N-representability conditions beyond T1 and T2: 5 electrons in 6 orbitals of the carbon dioxide anion with its O1–C and C–O3 bonds stretched to 3.00 Å

The carbon dioxide anion (CO₂⁻, SMILES O=[C][O-], with its heavy atoms numbered from the left), with its O1–C and C–O3 bonds stretched from 1.25 to 3.00 Å. It lies in the yz plane. We keep 5 electrons in 6 delocalized ROHF/6-31G* orbitals of the doublet, named by their main parts, and freeze the other 18. Filled in the mean field: 1 = s(C), 2 = σ(O1–C–O3). Half filled: 3 = pz(C). Empty: 4 = σ*(O1–C) − σ*(C–O3), 5 = σ*(O1–C) + σ*(C–O3), 6 = px(C).

H = Σ h_pq E_pq + ½ Σ (pq|rs)(E_pq E_rs − δ_qr E_ps), where E_pq = a_p†a_q + b_p†b_q, and a and b annihilate up and down electrons. Our bounds are for this finite model, defined by these rounded integrals, with h_pq = h_qp, (pq|rs) = (qp|rs) = (rs|pq) and all others zero. All energies are in millihartree.
h11 = −2278, h22 = −1585, h33 = −1907, h44 = −756, h55 = −1053, h66 = −1971, h13 = 4, h14 = 107, h25 = 489, h34 = 111
(11|11) = 561, (11|22) = 427, (11|33) = 539, (11|44) = 190, (11|55) = 290, (11|66) = 562, (22|22) = 380, (22|33) = 401, (22|44) = 250, (22|55) = 307, (22|66) = 413, (33|33) = 557, (33|44) = 189, (33|55) = 278, (33|66) = 522, (44|44) = 444, (44|55) = 384, (44|66) = 185, (55|55) = 370, (55|66) = 282, (66|66) = 609
(12|12) = 80, (13|13) = 112, (14|14) = 5, (15|15) = 32, (16|16) = 116, (23|23) = 21, (24|24) = 77, (25|25) = 113, (26|26) = 20, (34|34) = 8, (35|35) = 10, (36|36) = 30, (45|45) = 261, (46|46) = 1, (56|56) = 9
(11|13) = −4, (11|14) = −33, (11|25) = −157, (11|34) = −39, (22|13) = 4, (22|14) = −16, (22|25) = −88, (22|34) = −18, (33|13) = −4, (33|14) = −31, (33|25) = −141, (33|34) = −41, (44|13) = 16, (44|14) = 14, (44|25) = 99, (44|34) = 22, (55|13) = 8, (55|14) = 2, (55|25) = 28, (55|34) = 7, (66|13) = −3, (66|14) = −34, (66|25) = −152, (66|34) = −38
(12|15) = −48, (12|23) = 4, (12|24) = 14, (12|35) = 4, (12|45) = 34, (13|14) = −11, (13|25) = 8, (13|34) = −8, (14|25) = 19, (14|34) = 6, (15|24) = 5, (15|35) = −1, (15|45) = 2, (16|36) = −1, (16|46) = −11, (23|24) = 8, (23|35) = −11, (23|45) = 19, (24|35) = 13, (24|45) = 140, (25|34) = 24, (26|56) = −13, (35|45) = 21, (36|46) = −3

We want a narrow window on the energy E of the lowest doublet. What should we reach for if even the three-index conditions T1 and T2 aren't enough? The variational 2-RDM (two-electron reduced density matrix) lower bound, or bootstrap, is a semidefinite program. Its unknowns are the one- and two-body moments (expectation values), and it minimizes ⟨H⟩ under conditions that the true state meets. The moments that it finds, the minimizer, need not be those of any state. They can be taken real, and averaged over spin rotations and the changes of orbitals' signs that leave H unchanged. For an open shell, averaging over rotations makes the program smaller but the bound weaker. We start with the sum rules ⟨N⟩ = 5, ⟨E_pq N⟩ = 5⟨E_pq⟩ and ⟨S²⟩ = ¾, and with ⟨O†O⟩ ≥ 0 for every O that removes two electrons (the P condition), adds two (Q) or moves one (G). Once we have added the three-index conditions, we set a target for the gap. At each step we try several further conditions, and keep the cheapest that meets the target, or else the cheapest that gains at least two thirds as much as the best.

For orbital 1, say, α1 = a1†a1, β1 = b1†b1, α1′ = 1 − α1, n1 = E11, m1 = 2 − n1, q1 = n1 − 1, S1 is its spin, and z1, s1 and d1 project on zero, single and double occupation. A configuration lists the number of electrons in each orbital. The upper bound comes from a trial state, here the lowest doublet eigenvector, at −5473.199. Its main configurations, with their weights rounded down, are 220001 67.7%, 210011 14.4%, 200021 7.3%, 201101 6.6%, 022001 1.1%, 202001 0.73%. Numbers are computed in floating point unless they are called proved. Proved bounds are rounded outwards. Unproved energies and gains can be off by 1 in their last digit, as we round them so that they add up. Working uses the printed numbers, an expectation value given without working uses the unrounded moments, and a 0 may be a small number rounded.

P, Q and G give −5496.444, which leaves a gap of 23.245. We show a few of the moments, rounded, in units of 10⁻³. We mostly pick ones that differ a lot from the trial state's, or that a test below depends on.
moment | meaning | trial state | minimizer
n3 | electrons in pz(C) | 119 | 608
s6 | px(C) singly occupied | 1000 | 778
z1 | s(C) empty | 20 | 55
S1·S6 | spin correlation of s(C) and px(C) | 0 | 22
S3·S5 | spin correlation of pz(C) and orbital 5 | 0 | −90
S5·S6 | spin correlation of orbital 5 and px(C) | −99 | −128
E52 | an electron from σ(O1–C–O3) to orbital 5 | 217 | 241
Against the trial state, the minimizer changes the terms of H that move no electrons by +21.98. Among the others, it saves most on moving an electron from σ(O1–C–O3) to orbital 5 (−29.97), then a pair from s(C) to px(C) (−14.24).

Erdahl's T1 condition is ⟨O†O + OO†⟩ ≥ 0 for any sum O of products of three annihilators. The three-body terms cancel. T2 is like T1, but for products of a creator followed by two annihilators. The negative eigenvalues of the whole T1 matrix, over spin orbitals, add up to −393 in those units, with most weight on products of the orbitals 125 (15%), 225 (15%), 135 (8%) and 156 (7%). Those of T2 add up to −1491, led by 5†25 (10%), 5†56 (6%), 1†15 (5%) and 1†12 (5%).

To find the numbered tests, we scan thousands of simple inequalities at the minimizer, and pick a few that it breaks, favouring short ones with a large estimated gain. For contrast, we sometimes add one that it meets.

(1) X = β1′ + β6 − α1′ takes integer values, so X(X − 1) ≥ 0.
⟨½X(X − 1)⟩ = ⟨α1′ − α1′β1′ − α1′β6 + β1′β6⟩ = 56 − 55 − 40 + 26 = −13, which is impossible. The trial state gives 2.9.

(2) While orbital 5 holds one electron, the other orbitals have spin 0 or 1, to make ½ in all. Then S5·S = ½(S² + S5² − (S − S5)²) is ¾ or −¼. So S5·S ≥ −¼ s5.
⟨S5·S⟩ = ⟨¾ s5 + S1·S5 + S2·S5 + S3·S5 + S4·S5 + S5·S6⟩ = ¾(176) + (−6) + (−68) + (−90) + (−5) + (−128) = −165
⟨¼ s5 + S5·S⟩ = ¼(176) + (−165) = −121, which is impossible. The trial state gives 8.2.

T2′ extends T2 by letting each of its two squares add its own single annihilators, on any of the same orbitals, to O.
Adding all of T1, which costs 2695, leaves 17.484. Adding all of T2′ as well, which costs 30201, leaves 2.602.

Step 1. Together they give −5475.801, which leaves a gap of 2.602. We set a target of 0.15. The unit is now 10⁻⁴.
moment | meaning | trial state | minimizer
n3 | electrons in pz(C) | 1188 | 4238
s6 | px(C) singly occupied | 10000 | 8679
S3·S4 | spin correlation of pz(C) and orbital 4 | −410 | −678
S4·S6 | spin correlation of orbital 4 and px(C) | −270 | −501
E52 | an electron from σ(O1–C–O3) to orbital 5 | 2168 | 2428
Against the trial state, the minimizer changes the terms of H that move no electrons by +0.93. Among the others, it saves most on moving an electron from σ(O1–C–O3) to orbital 5 (−9.06), then a pair from s(C) to px(C) (−4.57).

(3) The spin of orbital 4 can't pair fully with pz(C) and px(C) at once. They have spin j ≤ 1, and its product with a spin ½ is at least −(j + 1)/2. So S4·(S3 + S6) ≥ −s4.
⟨s4 + S3·S4 + S4·S6⟩ = 1054 + (−678) + (−501) = −125, which is impossible. The trial state gives 48. Mixing in 125/173 ≈ 72% of the trial state would repair it, so alone it can close at most that much of the gap.

(4) X = n3 + q6, the electrons in pz(C) and px(C) less 1, takes integer values, so X² ≥ X.
⟨X⟩ = ⟨n3 + q6⟩ = 4238 + (−1288) = 2950
⟨X²⟩ = ⟨1 + n3 + 2 d3 − s6 + 2 n3q6⟩ = 10000 + 4238 + 2(250) − 8679 + 2(−1439) = 3181
⟨½X(X − 1)⟩ = ½(3181) − ½(2950) = 115.5, so it holds. The trial state gives 250.

(5) While orbital 4 holds one electron, the other orbitals have spin 0 or 1, to make ½ in all. Then S4·S = ½(S² + S4² − (S − S4)²) is ¾ or −¼. So S4·S ≥ −¼ s4.
⟨S4·S⟩ = ⟨¾ s4 + S1·S4 + S2·S4 + S3·S4 + S4·S5 + S4·S6⟩ = ¾(1054) + (−40) + (−109) + (−678) + (−27) + (−501) = −564.5
⟨¼ s4 + S4·S⟩ = ¼(1054) + (−564.5) = −301, which is impossible. The trial state gives 21.7.

We can ask that a few orbitals have a positive reduced density matrix, with only the electron numbers and spins that the other orbitals can complete. Its higher moments are new unknowns, shared with any other condition on those orbitals. Three-positivity is ⟨O†O⟩ ≥ 0 for every O with terms of degree one and three, with the three-body moments as new unknowns.
A condition's cost is its number of Lagrange multipliers: one for an equation or inequality, and r(r + 1)/2 for each spin block with r rows, which makes 2034 for P, Q and G. Its least eigenvalue is that of its matrix at the current minimizer, in the moments' units, with a row for each distinct product of operators. Its gain is the rise in the bound when we add it and solve again. A density matrix has a row for each allowed state. Higher moments are chosen to make the least eigenvalue as large as possible, even where kept conditions share them.
To search for good orbitals for a type and size of condition, we find its least eigenvalue on up to 20 sets, and try those where it is lowest. Other candidates may just take the orbitals of a numbered test.
condition | cost | least eigenvalue | gain
(3) alone | 1 | – | 0.123
(5) for every choice of orbitals | 6 | – | 0.499
density matrix of {2,5,6} | 104 | −4.8 | 0.168
density matrix of {1,2,5,6} | 846 | −2.2 | 0.332
density matrix of {1,3,4,6} | 846 | −2.1 | 1.016
density matrix of {2,3,5,6} | 846 | −2.1 | 0.237
density matrices of all triples | 2080 | −4.8 | 0.948
three-positivity on {2,3,5,6} | 5732 | −54 | 0.155
three-positivity on {1,2,3,5,6} | 21330 | −57 | 0.332
three-positivity on {2,3,4,5,6} | 21330 | −64 | 0.735
We keep the density matrix of {1,3,4,6}, and the gap falls to 1.586.

Step 2.
moment | meaning | trial state | minimizer
n3 | electrons in pz(C) | 1188 | 3454
s6 | px(C) singly occupied | 10000 | 9194
S3·S4 | spin correlation of pz(C) and orbital 4 | −410 | −523
S3·S5 | spin correlation of pz(C) and orbital 5 | −3 | −342
E52 | an electron from σ(O1–C–O3) to orbital 5 | 2168 | 2406

(6) Let T = S4 + S5, the spin of orbitals 4 and 5, and R = S − T. They must couple to spin ½, so T·S = ½(S² + T² − R²) is 0 if T² = 0, and otherwise has these ranges: T² = ¾, −¼ to ¾; T² = 2, −½ to 1. So T² + 3 T·S ≥ 0.
⟨T²⟩ = ⟨¾ s4 + ¾ s5 + 2 S4·S5⟩ = ¾(946) + ¾(1868) + 2(−28) = 2054.5
⟨T·R⟩ = ⟨S1·S4 + S2·S4 + S3·S4 + S4·S6 + S1·S5 + S2·S5 + S3·S5 + S5·S6⟩ = −33 + (−91) + (−523) + (−369) + (−3) + (−384) + (−342) + (−1075) = −2820
With T·S = T² + T·R, ⟨T² + 3 T·S⟩ = ⟨4 T² + 3 T·R⟩ = 4(2054.5) + 3(−2820) = −242, which is impossible. The trial state gives 300. So alone it can close at most 242/542 ≈ 45% of the gap.

The Brillouin conditions are ⟨[H, E_pq]⟩ = 0, which holds in any eigenstate.
condition | cost | least eigenvalue | gain
(6) alone | 1 | – | 0.039
Brillouin conditions | 15 | – | 0.000
density matrix of {2,5,6} | 104 | −7.0 | 0.233
density matrix of {1,2,5,6} | 846 | −2.6 | 0.307
density matrix of {2,3,5,6} | 846 | −2.5 | 0.247
density matrix of {2,4,5,6} | 846 | −2.5 | 0.247
density matrices of all triples | 2080 | −7.0 | 0.264
three-positivity on {2,3,5,6} | 5732 | −71 | 0.220
three-positivity on {1,2,3,5,6} | 21330 | −72 | 0.311
three-positivity on {2,3,4,5,6} | 21330 | −72 | 0.400
The last addition has raised the gain of the density matrix of {2,5,6} from 0.168 to 0.233. We keep the density matrix of {1,2,5,6}, and the gap falls to 1.279.

Step 3.
moment | meaning | trial state | minimizer
m2 | holes in σ(O1–C–O3) | 4621 | 5973
n3 | electrons in pz(C) | 1188 | 2815
S2·S6 | spin correlation of σ(O1–C–O3) and px(C) | 298 | −114
E52 | an electron from σ(O1–C–O3) to orbital 5 | 2168 | 2377
E54² | a pair from orbital 4 to orbital 5 | 401 | 337

condition | cost | least eigenvalue | gain
density matrix of {1,4,5} | 104 | 0.14 | 0.000
density matrix of {1,2,3,6} | 846 | −0.13 | 0.041
density matrix of {1,2,4,5} | 846 | −0.38 | 0.250
density matrix of {2,3,4,5} | 846 | −0.95 | 0.172
three-positivity on {2,3,4,5} | 5732 | −4.4 | 0.054
three-positivity on {1,2,3,4,5} | 21330 | −19 | 0.919
three-positivity on {2,3,4,5,6} | 21330 | −9.8 | 0.140
We keep three-positivity on {1,2,3,4,5}, and the gap falls to 0.360.

Step 4.
moment | meaning | trial state | minimizer
n3 | electrons in pz(C) | 1188 | 1927
q6 | excess electrons in px(C) | 0 | −404
s6 | px(C) singly occupied | 10000 | 9569
E52 | an electron from σ(O1–C–O3) to orbital 5 | 2168 | 2230
E61² | a pair from s(C) to px(C) | 0 | −129
Against the trial state, the minimizer changes the terms of H that move no electrons by 0.00. Among the others, it saves most on moving a pair from s(C) to px(C) (−1.49), then an electron from σ(O1–C–O3) to orbital 5 (−1.30).

condition | cost | least eigenvalue | gain
density matrix of {1,2,4} | 104 | 0.15 | 0.000
density matrix of {1,2,4,5} | 846 | 0.01 | 0.082
density matrix of {2,3,4,5} | 846 | −0.01 | 0.065
density matrix of {2,3,5,6} | 846 | −0.02 | 0.140
three-positivity on {1,2,4,5} | 5732 | 0.25 | 0.000
three-positivity on {1,2,3,5,6} | 21330 | 0.17 | 0.107
three-positivity on {2,3,4,5,6} | 21330 | −0.44 | 0.111
We keep the density matrix of {2,3,5,6}, and the gap falls to 0.220.

We stop here, at our limit of four steps.

These four additions cost 23868, and fall short of the target. Leaving out each addition in turn would lose 0.606, 0.059, 1.041 and 0.140. With our additions but without T2′, the gap would be 0.317. For the member of the multiplet with Sz = S, which S₊ annihilates, instead of the average over rotations, P, Q, G, T1 and T2′ alone would leave 0.517.

For the conditions that we kept, the Lagrange multipliers write H as a constant plus terms with nonnegative expectation values (a sum-of-squares certificate, too long to print). Rounding them and the trial state, checking in exact arithmetic and rounding the result outwards proves −5473.419 ≤ E ≤ −5473.198.
Evaluating the certificate in the trial state shows where the remaining gap is, rounded so as to add up: 0.039 in Q, 0.028 in all of T2′, 0.028 in the density matrix of {1,3,4,6}, 0.015 in the density matrix of {1,2,5,6}, 0.097 in three-positivity on {1,2,3,4,5} and 0.013 in the density matrix of {2,3,5,6}. The other conditions have under 0.001 each.